Rabi model: which of two sectors lies lower

A doublet (σz = ±1, σ₊ = σ₋† = |↑⟩⟨↓|) couples to an untruncated oscillator a. In units of a's quantum,
H = a†a + 1.5σz + 0.4(a + a†)(σ₊ + σ₋).
E₁ is the lowest energy among the states that H connects to |0,↓⟩ (no quanta), and E₂ the same for |0,↑⟩. Enclose E₂ − E₁.

Bounds are rounded outwards (lower ones down, upper ones up), and pivots are rounded down. Gaps come from the printed numbers.

First sector. aσ₊ annihilates |0,↓⟩, and a†σ₊ and a†σ₋ alternately generate |0,↓⟩, |1,↑⟩, |2,↓⟩, |3,↑⟩, |4,↓⟩, …. In this chain d(n) = ⟨n|H|n⟩ and β(n) = ⟨n−1|H|n⟩², counting sites from 0.
|2j,↓⟩: d(2j) = 2j − 1.5, β(2j) = 0.16(2j).
|2j+1,↑⟩: d(2j+1) = (2j+1) + 1.5 = 2j + 2.5, β(2j+1) = 0.16(2j+1).
Thus d = −1.5, 2.5, 0.5, 4.5, 2.5, 6.5, 4.5, 8.5, … and β = 0, 0.16, 0.32, 0.48, 0.64, 0.8, 0.96, 1.12, ….

Second sector. aσ₋ annihilates |0,↑⟩, and a†σ₋ and a†σ₊ alternately generate |0,↑⟩, |1,↓⟩, |2,↑⟩, |3,↓⟩, |4,↑⟩, ….
|2j,↑⟩: d(2j) = 2j + 1.5, β(2j) = 0.16(2j).
|2j+1,↓⟩: d(2j+1) = (2j+1) − 1.5 = 2j − 0.5, β(2j+1) = 0.16(2j+1).
Thus d = 1.5, −0.5, 3.5, 1.5, 5.5, 3.5, 7.5, 5.5, … and β = 0, 0.16, 0.32, 0.48, 0.64, 0.8, 0.96, 1.12, ….

In the first sector, ψ = (20, −2, 1) has Σψ² = 405 and Σdψ² = −600 + 10 + 0.5 = −589.5, and the links subtract 2(40√0.16 + 2√0.32) ≥ 34.26, so ⟨H⟩ ≤ (−589.5 − 34.26)/405 ≤ −1.54. For any weight q > 0, a link can lower the energy by at most qψ(n)² + (β/q)ψ(n−1)², by a completed square. So H ≥ diag R, with R(n) = d(n) − q(n) − β(n+1)/q(n+1) and q(0) = 0. In the second sector, q(2j) = 0.625(2j) and q(2j+1) = 0.625(2j+1) give
R(2j) = 2j + 1.5 − 0.625(2j) − 0.256 = 0.75j + 1.244,
R(2j+1) = 2j − 0.5 − 0.625(2j+1) − 0.256 = 0.75j − 1.381.
Beyond site 3, R(n) ≥ R(5) = 0.119 ≥ x = −0.657, so there the pivots of H − x, eliminated inwards by p(n) = d(n) − x − β(n+1)/p(n+1), are at least q(n). From q(4) = 2.5, rounding down:
p(3): 2.157 − 0.64/2.5 → 1.901
p(2): 4.157 − 0.48/1.901 → 3.904
p(1): 0.157 − 0.32/3.904 → 0.075
p(0): 2.157 − 0.16/0.075 → 0.023
All are positive, so E₂ ≥ −0.657 > −1.54 ≥ E₁.

Conversely, for E₂, ψ = (4, −20, 3, −1) has Σψ² = 426 and Σdψ² = 24 − 200 + 31.5 + 1.5 = −143, and the links subtract 2(80√0.16 + 60√0.32 + 3√0.48) ≥ 136.03, so ⟨H⟩ ≤ (−143 − 136.03)/426 ≤ −0.655. For E₁, q(2j) = 0.8(2j) and q(2j+1) = 0.8(2j+1) give
R(2j) = 2j − 1.5 − 0.8(2j) − 0.2 = 0.4j − 1.7,
R(2j+1) = 2j + 2.5 − 0.8(2j+1) − 0.2 = 0.4j + 1.5.
Beyond site 3, R(n) ≥ R(4) = −0.9 ≥ x = −1.543, and from q(4) = 3.2:
p(3): 6.043 − 0.64/3.2 → 5.843
p(2): 2.043 − 0.48/5.843 → 1.96
p(1): 4.043 − 0.32/1.96 → 3.879
p(0): 0.043 − 0.16/3.879 → 0.001
Hence 0.883 ≤ E₂ − E₁ ≤ −0.655 + 1.543 = 0.888.

With more digits, and the two gaps' sum relative to the splitting of about 0.885:
last site kept | E₁ | E₂ | both gaps/splitting | decided | time
1 | [−1.5417, −1.5396] | [−0.83, −0.57] | 0.30 | yes | 9 ms
2 | [−1.54137, −1.54119] | [−0.6563, −0.6514] | 0.0057 | yes | 6 ms
3 | [−1.5412593, −1.5412568] | [−0.65619, −0.65559] | 6.8e-4 | yes | 6 ms
4 | [−1.54125885, −1.54125874] | [−0.655822, −0.655811] | 1.3e-5 | yes | 5 ms
So 0.885436 ≤ E₂ − E₁ ≤ 0.885448 from the last row, against 1 without the coupling. The last row's upper states have ⟨a†a⟩ ≈ 0.0123 and ⟨σz⟩ ≈ −0.979, against ⟨a†a⟩ ≈ 0.992 and ⟨σz⟩ ≈ −0.895 (uncertified).

With the couplings scaled by λ:
λ | E₂ − E₁
0.25 | [0.992, 0.993]
0.5 | [0.970, 0.971]
0.75 | [0.934, 0.935]
1 | [0.885, 0.886]
1.25 | [0.825, 0.826]
1.5 | [0.754, 0.755]
2 | [0.590, 0.591]